Onsager's bound for 45 ions in an anisotropic harmonic trap

45 classical point ions move in three dimensions: 25 of kind A (charge q = 1) and 20 of kind B (charge q = 4). A pair at distance r has the energy qq′/r, and the trap gives each particle q(x² + y² + 16z²)/2. Enclose the lowest energy E₀.

Bounds are rounded outwards (lower ones down, upper ones up), and the balanced spring constants down. Gaps come from the printed bounds.

Onsager's idea is to smear each charge over a ball of radius a. By Newton's theorem that can only lower the repulsions, and it adds the self-energy 3q²/(5a). The result is a charged fluid, whose energy is convex in its density, so it can't lie below the fluid's equilibrium.

The fluid. A uniform ellipsoid with charge Q = 105 cancels the trap if its semi-axes have the product 3Q/18 = 35/2 and its depolarizing factors are 1/18, 1/18 and 8/9. The semi-axes X, Y, Z = 6.08184, 6.08184, 0.47312 balance spring constants of 0.99999, 0.99999, 15.99986, just below the true ones, which keeps the bound valid. Its energy is 0.9Q² R_F(X², Y², Z²) = 9922.5 × 0.246219 ≈ 2443.1, with Carlson's elliptic integral.

Smearing also raises a particle's trap energy by (9/5)qa². The two costs are least at a³ = (1/6)q, when the ball has the fluid's density, and then total 0.9q²/a. The table uses the unrounded a.
kind | a | cost each | cost in all
A | 0.5503 | 1.63541 | 40.9
B | 0.8736 | 16.48389 | 329.7
Subtracting 370.6 gives E₀ ≥ 2072.5.

The best of 300 numerical descents gives 2072.5 ≤ E₀ ≤ 2108.9. Smearing adds 13.72 to each of its second moments Σqx², which the table compares with the fluid's.
axis | fluid's edge | farthest particle | fluid's moment | crystal's | smeared crystal's
x | 6.08 | 5.08 | 776.8 | 702.7 | 716.4
y | 6.08 | 5.18 | 776.8 | 703.2 | 716.9
z | 0.47 | 0.00 | 4.701 | 0 | 13.72

Overlapping balls account for under 0.1% of the gap (uncertified, from unrounded values): 2 AA pairs within 1.10, the closest at 1.08 (under 0.1%) and 4 BB pairs within 1.75, the closest at 1.72 (under 0.1%). The rest is the smeared crystal's energy above the fluid's. Relative to the correlation energy, 334.2, by which the crystal undercuts the 2443.1 of the fluid, the gap is 11%. Other shapes, each at its best size, do no better:
smearing | lower bound | gap
hollow spheres | 2054.0 | 16%
Gaussian clouds | 2059.9 | 15%
balls of one radius, 0.818 | 2063.5 | 14%

By the virial theorem the trap holds a third of E₀, so in any ground state its energy is between 690.8 and 703.0.